A rational local energy for a Morse-like well

(a) A particle on the line has H = −d²/dx² + V with V = 2e^(−3x) − 2e^(−x) (ħ²/2m = 1). E₀ is its lowest energy. Bound E₀ by Barta's inequality, with a polynomial factor in the positive function, and by a trial state.
(b) As in (a), with V = 2e^(−3x) − 4e^(−x).
(c) As in (a), with V = 2e^(−3x) − 6e^(−x).

Bounds are rounded outwards (lower ones down, upper ones up). Gaps and percentages come from the rounded numbers as printed.

(a) Put y = e^(−x) > 0, so that y′ = −y and V = 2y³ − 2y.

If ψ > 0 and U = Hψ/ψ, the energy of any gψ is ∫ψ²(g′² + Ug²), so E₀ ≥ inf U.

Take ψ = φ = y^(3/8) e^(−3y/2). Then
  ψ′/φ = 3y/2 − 3/8
  ψ″/φ = 9y²/4 − 21y/8 + 9/64
  U = 2y³ − 9y²/4 + 5y/8 − 9/64
  U + 3/20 = 2y³ − 9y²/4 + 5y/8 + 3/320 = 2y(y − 7/12)² + (1/12)(y − 1/3)² + 1/8640 ≥ 0
so E₀ ≥ −3/20 = −0.15.

Take ψ = (1 + 26y/25)φ with φ = y^(3/10) e^(−11y/5). Then
  ψ′/φ = 286y²/125 + 106y/125 − 3/10
  ψ″/φ = 3146y³/625 − 2123y²/625 − 2203y/1250 + 9/100
  U = (52y⁴/25 − 1896y³/625 + 823y²/625 − 297y/1250 − 9/100)/(1 + 26y/25)
  (26y + 25)(U + 12/125) = 52y⁴ − 1896y³/25 + 823y²/25 − 861y/250 + 3/20 = 52(y² − 237y/325 + 1/20)² + 549y²/8125 + 87y/250 + 1/50 ≥ 0
so E₀ ≥ −12/125 = −0.096.

Upper bound. The mean energy of any trial state is at least E₀. Take ψ = φ = y^(1/3) e^(−11y/6), so that ψ′/φ = 11y/6 − 1/3. Averaging over the normalized φ², ⟨yⁿ⁺¹⟩/⟨yⁿ⟩ = (3n + 2)/11, so ⟨y⟩ = 2/11, ⟨y²⟩ = 10/121 and ⟨y³⟩ = 80/1331. Then
  kinetic = ⟨121y²/36 − 11y/9 + 1/9⟩ = 5/18 − 2/9 + 1/9 = 1/6
  potential = ⟨2y³ − 2y⟩ = 160/1331 − 4/11 = −324/1331
and E₀ ≤ 1/6 − 324/1331 = −613/7986 < −0.0767.

So −0.0960 ≤ E₀ ≤ −0.0767, a gap of 24% of the binding energy. Numerically (uncertified) E₀ ≈ −0.07985. On the same scale the lower bounds −0.1500 and −0.0960 miss it by 88% and 20%, and the upper by 3.9%.

(b) Put y = e^(−x) > 0, so that y′ = −y and V = 2y³ − 4y.

Take ψ = φ = y^(19/20) e^(−9y/5). Then
  ψ′/φ = 9y/5 − 19/20
  ψ″/φ = 81y²/25 − 261y/50 + 361/400
  U = 2y³ − 81y²/25 + 61y/50 − 361/400
  U + 49/50 = 2y³ − 81y²/25 + 61y/50 + 31/400 = 2y(y − 5/6)² + (7/75)(y − 19/21)² + 83/75600 ≥ 0
so E₀ ≥ −49/50 = −0.98.

Take ψ = (1 + 8y/5)φ with φ = y^(4/5) e^(−12y/5). Then
  ψ′/φ = 96y²/25 − 12y/25 − 4/5
  ψ″/φ = 1152y³/125 − 1488y²/125 − 132y/125 + 16/25
  U = (16y⁴/5 − 902y³/125 + 688y²/125 − 368y/125 − 16/25)/(1 + 8y/5)
  (8y + 5)(U + 41/50) = 16y⁴ − 902y³/25 + 688y²/25 − 204y/25 + 9/10 = (y − 7/8)²[16(y − 101/400)² + 1099/10000] + 3y/800 + 223/6400 ≥ 0
so E₀ ≥ −41/50 = −0.82.

Upper bound, from the last function. Averaging over the normalized φ², ⟨yⁿ⁺¹⟩/⟨yⁿ⟩ = (5n + 8)/24, so ⟨y⟩ = 1/3, ⟨y²⟩ = 13/72, ⟨y³⟩ = 13/96, ⟨y⁴⟩ = 299/2304 and ⟨y⁵⟩ = 2093/13824. Then
  norm = ⟨64y²/25 + 16y/5 + 1⟩ = 104/225 + 16/15 + 1 = 569/225
  kinetic = ⟨9216y⁴/625 − 2304y³/625 − 3696y²/625 + 96y/125 + 16/25⟩ = 1196/625 − 312/625 − 2002/1875 + 32/125 + 16/25 = 466/375
  potential = ⟨128y⁵/25 + 32y⁴/5 − 206y³/25 − 64y²/5 − 4y⟩ = 2093/2700 + 299/360 − 1339/1200 − 104/45 − 4/3 = −34069/10800
and E₀ ≤ (466/375 − 34069/10800)/(569/225) < −0.756.

So −0.820 ≤ E₀ ≤ −0.756, a gap of 8.4% of the binding energy. Numerically (uncertified) E₀ ≈ −0.7642. On the same scale the lower bounds −0.980 and −0.820 miss it by 28% and 7.3%, and the upper by 1.1%.

(c) Put y = e^(−x) > 0, so that y′ = −y and V = 2y³ − 6y.

Take ψ = φ = y^(3/2) e^(−2y). Then
  ψ′/φ = 2y − 3/2
  ψ″/φ = 4y² − 8y + 9/4
  U = 2y³ − 4y² + 2y − 9/4
  U + 9/4 = 2y³ − 4y² + 2y = 2y(y − 1)² ≥ 0
so E₀ ≥ −9/4 = −2.25.

Take ψ = (1 + 13y/6)φ with φ = y^(5/4) e^(−5y/2). Then
  ψ′/φ = 65y²/12 − 19y/8 − 5/4
  ψ″/φ = 325y³/24 − 565y²/24 + 71y/32 + 25/16
  U = (13y⁴/3 − 277y³/24 + 253y²/24 − 263y/32 − 25/16)/(1 + 13y/6)
  (13y + 6)(U + 41/20) = 26y⁴ − 277y³/4 + 253y²/4 − 1813y/80 + 117/40 = 26(y² − 277y/208 + 3/10)² + (22801/14976)(y − 468/755)² + 47y²/2880 ≥ 0
so E₀ ≥ −41/20 = −2.05.

Take ψ = (1 + 19y/15 + 11y²/10)φ with φ = y^(7/5) e^(−46y/15). Then
  ψ′/φ = 253y³/75 + 13y²/90 + 2y/75 − 7/5
  ψ″/φ = 11638y⁴/1125 − 48599y³/3375 − 307y²/750 − 1634y/375 + 49/25
  U = (11y⁵/5 − 8788y⁴/1125 + 33074y³/3375 − 5393y²/750 − 616y/375 − 49/25)/(1 + 19y/15 + 11y²/10)
  (33y² + 38y + 30)(U + 99/50) = 66y⁵ − 17576y⁴/75 + 66148y³/225 − 7519y²/50 + 649y/25 + 3/5 = (y − 1/2)²[66y(y − 6313/4950)² + 332953y/185625 + 79/225] + (1/2)(y − 1)² + y/40 + 11/900 ≥ 0
so E₀ ≥ −99/50 = −1.98.

Upper bound. The mean energy of any trial state is at least E₀. Take ψ = φ = y^(5/3) e^(−7y/3), so that ψ′/φ = 7y/3 − 5/3. Averaging over the normalized φ², ⟨yⁿ⁺¹⟩/⟨yⁿ⟩ = (3n + 10)/14, so ⟨y⟩ = 5/7, ⟨y²⟩ = 65/98 and ⟨y³⟩ = 260/343. Then
  kinetic = ⟨49y²/9 − 70y/9 + 25/9⟩ = 65/18 − 50/9 + 25/9 = 5/6
  potential = ⟨2y³ − 6y⟩ = 520/343 − 30/7 = −950/343
and E₀ ≤ 5/6 − 950/343 = −3985/2058 < −1.936.

So −1.980 ≤ E₀ ≤ −1.936, a gap of 2.3% of the binding energy. Numerically (uncertified) E₀ ≈ −1.9485. On the same scale the lower bounds −2.250, −2.050 and −1.980 miss it by 15%, 5.2% and 1.6%, and the upper by 0.64%.